The terms of spin 3/2 of g⁹ with contact repulsion: a test of Hund's first rule by pair counting

Nine spin-½ fermions occupy the 18 states of one l = 4 shell, without spin–orbit coupling. With n_λ the number of pairs of orbital angular momentum λ,
H = 100 n₀ + 26 n₂ + 16 n₄ + 14 n₆ + 20 n₈,
scaled and rounded from a contact repulsion. Bound E, the lowest of the 396 terms of spin 3/2, and compare it with the term that Hund's rules pick.

Bounds are rounded outwards (lower ones down, upper ones up), and the certificate's collected terms down. Gaps and percentages come from the printed numbers.

Hund's term ¹⁰S occurs once and contains the determinant with m = 4, …, −4 up. That has n₁ = 3, n₃ = 7, n₅ = 11 and n₇ = 15, so E(¹⁰S) = 0. Likewise m = 4, 3, 2, 1, 0, −1 up and m = 4, 3, 2 down is a ⁴X state with n₁ = 23/20, n₂ ≈ 0.419, n₃ = 173/55, n₄ ≈ 1.43, n₅ = 373/52, n₆ ≈ 3.10, n₇ ≈ 14.03 and n₈ ≈ 5.55, so, from the unrounded numbers, E ≤ 188.3.

Minimizing ⟨H⟩ over mean n_λ ≥ 0, under conditions that every state obeys, bounds E from below. Of the 36 pairs, spin 3/2 makes Y = n₁ + n₃ + n₅ + n₇ = S(S + 1)/2 + 3·9·7/8 = 51/2 triplets. So E ≥ 147.0, at n₁ = 51/2 and n₆ = 21/2. The squares of the charge and spin multipoles of rank k ≤ 8 can't be negative: G_k = 9 + 2 Σ R_k n_λ ≥ 0 and G′_k = 27 + 2 (Σ_(λ odd) − 3 Σ_(λ even)) R_k n_λ ≥ 0, with the 6j symbol R_k = 9(−1)^λ{4 4 λ; 4 4 k}. With v particles unpaired (the seniority), the quasi-spin Casimir gives n₀ = (9 − v)(11 − v)/36. The levels divide into 8 with v = 3, 70 with v = 5, 188 with v = 7 and 130 with v = 9, so n₀ ≤ 4/3.

Each step imposes the violated condition that raises the bound most. Only the closest runners-up are named, and bounds come from the unrounded minima.
1. G₁ = 9 − (20 n₀ + 19 n₁ + 17 n₂ + 14 n₃ + 10 n₄ + 5 n₅ − n₆ − 8 n₇ − 16 n₈)/10 is −38.4 there. Imposing G₁ ≥ 0 gains nothing, but moves the minimum to n₅ = 609/26, n₆ = 21/2 and n₇ = 27/13.
2. G₂ = 9 + (1540 n₀ + 1309 n₁ + 883 n₂ + 334 n₃ − 230 n₄ − 665 n₅ − 791 n₆ − 392 n₇ + 784 n₈)/770 is −23.1 there. Imposing G₂ ≥ 0 gains nothing, but moves the minimum to n₁ = 47/6, n₅ = 93/13, n₆ = 21/2 and n₇ = 410/39.
3. G₃ = 9 − (770 n₀ + 539 n₁ + 167 n₂ − 191 n₃ − 365 n₄ − 245 n₅ + 119 n₆ + 392 n₇ − 196 n₈)/385 is −11.4 there. Imposing G₃ ≥ 0 gives E ≥ 149.3, at n₁ = 0.652, n₃ ≈ 13.30, n₆ ≈ 10.12, n₇ = 127/11 and n₈ = 0.384. In its place, G₈ (which was −3.8) would give no gain.
4. G′₄ = 27 − (6006 n₀ − 1001 n₁ − 897 n₂ + 949 n₃ − 1401 n₄ − 581 n₅ + 2163 n₆ + 784 n₇ + 588 n₈)/1001 is −16.1 there. Imposing G′₄ ≥ 0 gives E ≥ 154.5, at n₁ ≈ 1.47, n₃ ≈ 9.63, n₄ ≈ 3.77, n₅ ≈ 0.880, n₆ ≈ 6.73 and n₇ ≈ 13.52. In its place, G₇ (which was −3.2) would give 151.7.
5. G₄ = 9 + (2002 n₀ + 1001 n₁ − 299 n₂ − 949 n₃ − 467 n₄ + 581 n₅ + 721 n₆ − 784 n₇ + 196 n₈)/1001 is −5.6 there. Imposing G₄ ≥ 0 gives E ≥ 154.7, at n₁ ≈ 2.24, n₃ ≈ 8.57, n₄ ≈ 2.36, n₅ ≈ 2.85, n₆ ≈ 7.64, n₇ ≈ 11.84 and n₈ ≈ 0.502.
Now all 17 hold. For a certificate, subtract the conditions with rounded multipliers, collect terms, and give all 36 pairs the lowest coefficient:
H ≥ H − 1.24 G₁ − 1.39 G₂ − 0.974 G₃ − 0.328 G′₄ − 0.0343 G₄ + 15.3 (Y − 51/2)
≥ −431.751 + 103.547 n₀ + 16.294 n₁ + 26.652 n₂ + 16.293 n₃ + 16.288 n₄ + 16.290 n₅ + 16.289 n₆ + 16.291 n₇ + 16.290 n₈
≥ −431.751 + 36·16.288 ≥ 154.6. The unrounded certificate, which isn't printed, proves the stronger 154.7.

The best S = 3/2 vector in 500 determinants, with n_λ ≈ 2×10⁻⁶, 2.68, 0.44, 5.70, 2.43, 6.56, 5.35, 10.56, 2.28, gives E ≤ 170.8. Its excess of 16.2 over 154.6 comes from the certificate's terms (multiplier times value in the unrounded state), led by 10.364·0.438 for n₂ (28%), 0.328·10.7 for G′₄ (22%), 0.974·3.13 for G₃ (19%), 1.24·2.10 for G₁ (16%) and 1.39·1.58 for G₂ (14%). The linear program (3 ms) leaves a gap of 9.4% of 170.8, that vector's distance to ¹⁰S. For O cubic in the fermion operators, O†O + OO† ≥ 0 has no three-body part. These T1 and T2 conditions (0.1 s) raise the bound to 166.0 (gap 2.8%).
So 166.0 ≤ E − E(¹⁰S) ≤ 170.8, with the lower bound from the run with T1 and T2, whose own certificate isn't printed. The terms of spin 3/2 obey Hund's first rule, as the sum rules already show.

Lower and upper bounds on the lowest term of each spin, measured from ¹⁰S:
S | how many | linear program | + T1, T2 | at most
9/2 | 1 | 0.0 | 0.0 | 0.0
7/2 | 8 | 65.1 | 71.1 | 73.8
5/2 | 95 | 116.4 | 126.4 | 131.1
3/2 | 396 | 154.7 | 166.0 | 170.8
1/2 | 570 | 177.6 | 189.7 | 195.6
The ground state has S = 9/2, and a change of spin costs at least 71.1.